Four pairs in 12 evenly spaced levels, with a separable coupling

A grain has 12 twofold levels at ε₁, …, ε₁₂ = 0, 1, …, 11. With b_i† creating a pair in level i and n_i = b_i†b_i = 0 or 1, H = Σ 2ε_i n_i − Σ G_ij b_i†b_j, where G_ij = 2·ij/144. Bound the lowest energy E of 8 electrons that are all paired (495 states).

Bounds are rounded outwards (lower ones down, upper ones up). Gaps come from the printed numbers.

The best single filling of four levels gives E ≤ 12 − 5/12 ≤ 11.584. Second-order perturbation theory lowers that by 0.278²/1.875 + 0.667²/14.2 + 0.333²/3.72 + 0.611²/12.5 + … (32 terms) ≈ 0.390, to 11.194, which the bounds below show to be over E. ⟨H⟩ is linear in the positive matrix P_ij = ⟨b_i†b_j⟩ of trace 4, and a single pair's energies are ≥ −0.04, 1.80, 3.47, 5.14, …, so E ≥ 4·(−0.04) = −0.16. Yang's cap of 4·9/12 = 3 on P's eigenvalues gives E ≥ 3·(−0.04) + 1·1.80 ≥ 1.68.

Projected BCS gives E ≤ 9.985 and diagonalization gives E ≤ 9.967, a gain of 1.617 on the single filling, and gaps are shares of that. Minimizing ⟨H⟩ under more and more conditions that every state obeys (⪰ 0 marks a Gram matrix) gives lower bounds:
(1) P ⪰ 0, ⟨n_i⟩ ≤ 1 and Σ⟨n_i⟩ = 4 (78 moments, 30 ms): E ≥ 6.999, gap 184%. This optimum has |P(1,2)| = 1.00, above √((1 − ⟨n₁⟩)(1 − ⟨n₂⟩)) = √((1 − 1.00)(1 − 1.00)), which (2) forbids.
(2) Holes, ⟨b_i b_j†⟩ ⪰ 0 (78 moments, 30 ms): E ≥ 9.398, gap 35%.
(3) Positive density matrices for all 66 sets of two levels (144 moments, 0.2 s): E ≥ 9.398, no gain to these digits.
(4) ⟨n_i n_j⟩ ⪰ 0 and Σ_j ⟨n_i n_j⟩ = 4⟨n_i⟩ (144 moments, 0.2 s): E ≥ 9.913, gap 3.3%.
(5) The 24 matrices ⟨m b_i†b_j + (1 − m) b_j b_i†⟩ ⪰ 0, with m = n_k or 1 − n_k and i, j ≠ k (144 moments, 0.3 s): E ≥ 9.913, no gain to these digits.
(6) Both halves of (5) separately, with Σ_(k≠i,j) ⟨n_k b_i†b_j⟩ = 3 P_ij for i ≠ j (804 moments, 0.9 s): E ≥ 9.924, gap 2.7%.
At (5), dropping (2) gives 9.898, (3) gives 9.436 and (4) gives 9.612.

Some of the moments at some of these optima (uncertified), beside the trial states':
optimum | (1) | (2) | (4) | (6) | projected BCS | diagonalization
⟨n₁⟩ | 1.00 | 0.99 | 1.00 | 1.00 | 1.00 | 1.00
⟨n₂⟩ | 1.00 | 0.91 | 0.97 | 0.97 | 0.97 | 0.97
⟨n₃⟩ | 1.00 | 0.54 | 0.88 | 0.87 | 0.87 | 0.87
⟨n₄⟩ | 0.30 | 0.44 | 0.55 | 0.56 | 0.56 | 0.56
⟨n₅⟩ | 0.16 | 0.32 | 0.18 | 0.18 | 0.17 | 0.17
⟨n₆⟩ | 0.11 | 0.20 | 0.10 | 0.10 | 0.10 | 0.10
⟨n₇⟩ | 0.09 | 0.14 | 0.08 | 0.08 | 0.08 | 0.08
⟨n₈⟩ | 0.08 | 0.12 | 0.06 | 0.06 | 0.06 | 0.06
⟨n₁₂⟩ | 0.06 | 0.08 | 0.04 | 0.04 | 0.04 | 0.04
P(4,1) | 0.55 | 0.06 | 0.03 | 0.03 | 0.03 | 0.03
P(4,3) | 0.55 | 0.49 | 0.16 | 0.17 | 0.20 | 0.18
P(4,5) | 0.22 | 0.37 | 0.31 | 0.30 | 0.27 | 0.28
P(4,6) | 0.18 | 0.29 | 0.23 | 0.22 | 0.21 | 0.21
P(4,12) | 0.13 | 0.18 | 0.13 | 0.13 | 0.14 | 0.13
P's top eigenvalue | 4.00 | 2.28 | 1.49 | 1.49 | 1.48 | 1.48

So E is 9.924 to 9.967, with the lower bound from step (6), whose own certificate isn't printed. Other sectors are bounded by separate runs of step (6) and of the trial states. With levels 4 and 5 blocked by single electrons (energy 3 + 4) and three pairs in the rest, the total is 12.483 to 12.486. Breaking that pair changes the energy by 2.516 to 2.562, against 1 without interaction. With levels 3 and 5 blocked by single electrons (energy 2 + 4) and three pairs in the rest, the total is 12.949 to 12.953. Breaking that pair changes the energy by 2.982 to 3.029, against 2 without interaction.